Intermediate Hamiltonians for an algebraic well in two dimensions

In the continuum in two dimensions, H = −∇² + V(r) (ħ = 1, mass ½), with V(r) = −200/(1 + r⁴). Bound the lowest level E with |m| = 1 and with |m| = 2, by splitting off a solvable Coulomb Hamiltonian H₀ and projecting the rest on N functions. Errors, in brackets, are relative to the binding energy.

Bounds are rounded outwards (lower ones down, upper ones up), and the Sturmians' κ and Z in the safe direction. Errors come from the printed numbers.

Write H = H₀ + W with W > 0. By Cauchy–Schwarz, W ≥ Σ|i⟩(B⁻¹)ᵢⱼ⟨j| for any N functions, where Bᵢⱼ = ⟨i|1/W|j⟩. Bazley takes H₀'s lowest eigenstates, so the levels are bounded below by those of an N×N matrix, but capped at the first level of H₀ that is left out. Ritz's upper bound uses ⟨i|W|j⟩ in place of B⁻¹. Integrals and eigenvalues are enclosed in interval arithmetic, and errors are measured from the middle of a validated node count's interval. The tables give that matrix's lowest eigenvalue, the cap, and the resulting bounds.

For |m| = 1, −169.93117 < E < −169.93116, and the next level is between −127.509 and −127.508. The base potential −120/r leaves W = 120/r − 200/(1 + r⁴). H₀'s levels begin −1600, −576 and −14400/49, and its first two reduced radial functions are r^(3/2) e^(−40r) and (1 − 16r)r^(3/2) e^(−24r). In the first, ⟨1/W⟩ ≈ 0.000466444, whose inverse 2143.88 replaces ⟨W⟩ ≈ 3000.004. For N = 2, with normalized functions, B ≈ [[0.000466444, −0.000205962], [−0.000205962, 0.00179162]] and B⁻¹ ≈ [[2258.52, 259.637], [259.637, 588.002]].
N | matrix's lowest | cap | lower | Ritz | lower, next level
1 | 543.9 | −576 | −576 (239%) | 1401 (924%) | −576 (352%)
2 | −79.4 | −14400/49 | −294 (73%) | −23 (86%) | −294 (131%)
3 | −167.20 | −1600/9 | −177.8 (4.6%) | −147 (13%) | −178 (40%)
4 | −170.700003 | −14400/121 | −170.71 (0.46%) | −169.54 (0.23%) | −135.8 (6.5%)
6 | −170.217 | −64 | −170.22 (0.17%) | −169.839 (0.054%) | −128.42 (0.71%)
The cap sets the lower bound on E at N = 1, 2 and 3.

The deeper base −150/r, tuned for N = 6, has the levels −2500, −900 and −22500/49. In its lowest state, ⟨1/W⟩ ≈ 0.000286015, whose inverse 3496.32 replaces ⟨W⟩ ≈ 4800.002. For N = 2, with normalized functions, B ≈ [[0.0002860148, −0.0001175532], [−0.0001175532, 0.0009871686]] and B⁻¹ ≈ [[3676.25, 437.772], [437.772, 1065.13]].
N | matrix's lowest | cap | lower | Ritz | lower, next level
1 | 996.3 | −900 | −900 (430%) | 2301 (1450%) | −900 (606%)
2 | 1.9 | −22500/49 | −460 (171%) | 76 (145%) | −460 (261%)
3 | −139.0 | −2500/9 | −278 (64%) | −119 (30%) | −278 (118%)
4 | −168.93 | −22500/121 | −186 (9.5%) | −163.6 (3.7%) | −186 (46%)
6 | −169.9417 | −100 | −169.942 (0.0064%) | −169.9223 (0.0052%) | −128.11 (0.47%)
The cap sets the lower bound on E at N = 1, 2, 3 and 4.

Bound Coulomb states are not complete, but the Sturmians Sₙ, which are r^(3/2) e^(−κr) times Laguerre polynomials orthonormal in the weight 1/r, are. With a base −Z/r, they make H₀ + κ² diagonal, with entries 2κ(n + 1.5) − Z for n = 0, 1, …. Projecting W on Sₙ/r then proves E ≥ −κ² if that diagonal plus B⁻¹ is positive, and no omitted entry is negative. Any Z ≥ 114 keeps W positive, and Z is taken about as large as the omitted entries allow. The Ritz column uses its own κ, at which −κ² is its result. For N = 1, κ = 24 and Z = 120 give the entries −48 and 0, and B⁻¹ ≈ 106.969 lifts the first to 59. For N = 2, κ = 17.2 and Z = 120 give the entries −68.4, −34 and 0.4. Then B ≈ [[0.009860152, −0.001130928], [−0.001130928, 0.01156759]], and the sum [[34.1685, 10.0278], [10.0278, 53.4288]] has determinant 1700.
N | κ | Z | lower | Sturmian Ritz | time
1 | 24 | 120 | −576 (239%) | −98 (42%) | 0.1 s
2 | 17.2 | 120 | −296 (74%) | −141 (17%) | 0.4 s
3 | 13.34 | 120 | −178.0 (4.7%) | −161.5 (5.0%) | 0.7 s
4 | 13.0386 | 143 | −170.006 (0.044%) | −168.5 (0.84%) | 0.9 s
6 | 13.035838 | 195 | −169.9331 (0.0011%) | −169.877 (0.032%) | 1.8 s
From below, six Sturmians beat the best result with six bound states.

For |m| = 2, −150.98689 < E < −150.98688, and the next level is between −106.75 and −106.74. With the base −120/r, H₀'s levels begin −576, −14400/49 and −1600/9, and its first two reduced radial functions are r^(5/2) e^(−24r) and (1 − 48r/7)r^(5/2) e^(−120r/7). In the first, ⟨1/W⟩ ≈ 0.001398774, whose inverse 714.912 replaces ⟨W⟩ ≈ 952.114. For N = 2, with normalized functions, B ≈ [[0.001398774, −0.0007410938], [−0.0007410938, 0.005324032]] and B⁻¹ ≈ [[771.834, 107.438], [107.438, 202.783]].
N | matrix's lowest | cap | lower | Ritz | lower, next level
1 | 138.9 | −14400/49 | −294 (95%) | 377 (350%) | −294 (175%)
2 | −126.9 | −1600/9 | −178 (18%) | −82 (46%) | −178 (67%)
3 | −155.93 | −14400/121 | −156.0 (3.3%) | −146.8 (2.8%) | −120 (12%)
4 | −153.07 | −14400/169 | −153.1 (1.4%) | −150.08 (0.60%) | −109.2 (2.3%)
6 | −151.372 | −14400/289 | −151.38 (0.26%) | −150.87 (0.077%) | −109.0 (2.1%)
The cap sets the lower bound on E at N = 1 and 2.

The deeper base −190/r, tuned for N = 6, has the levels −1444, −36100/49 and −36100/81. In its lowest state, ⟨1/W⟩ ≈ 0.000460895, whose inverse 2169.69 replaces ⟨W⟩ ≈ 2688.02. For N = 2, with normalized functions, B ≈ [[0.0004608951, −0.0001796404], [−0.0001796404, 0.001162923]] and B⁻¹ ≈ [[2308.69, 356.631], [356.631, 914.992]].
N | matrix's lowest | cap | lower | Ritz | lower, next level
1 | 725.7 | −36100/49 | −737 (388%) | 1245 (925%) | −737 (590%)
2 | 26.5 | −36100/81 | −446 (195%) | 92 (161%) | −446 (318%)
3 | −112.8 | −36100/121 | −299 (98%) | −93 (38%) | −299 (180%)
4 | −147.89 | −36100/169 | −214 (42%) | −143.1 (5.2%) | −214 (100%)
6 | −150.98957 | −36100/289 | −150.9896 (0.0018%) | −150.9811 (0.0038%) | −125 (17%)
The cap sets the lower bound on E at N = 1, 2, 3 and 4.

With Sturmians, the entries are 2κ(n + 2.5) − Z. For N = 1, κ = 17.2 and Z = 120 give the entries −34 and 0.4, and B⁻¹ ≈ 88.7593 lifts the first to 55. For N = 2, κ = 13.4 and Z = 120 give the entries −53, −26.2 and 0.6. Then B ≈ [[0.01274758, −0.003573878], [−0.003573878, 0.01873590]], and the sum [[29.8785, 15.8091], [15.8091, 30.1891]] has determinant 650.
N | κ | Z | lower | Sturmian Ritz | time
1 | 17.2 | 120 | −296 (96%) | −98 (35%) | 0.1 s
2 | 13.4 | 120 | −180 (19%) | −132 (13%) | 0.4 s
3 | 12.2977 | 135 | −151.24 (0.17%) | −147.3 (2.4%) | 0.6 s
4 | 12.2907 | 159 | −151.062 (0.050%) | −150.79 (0.13%) | 0.9 s
6 | 12.28778 | 208 | −150.9896 (0.0018%) | −150.971 (0.011%) | 1.6 s
From below, these Sturmians don't beat the best result with six bound states.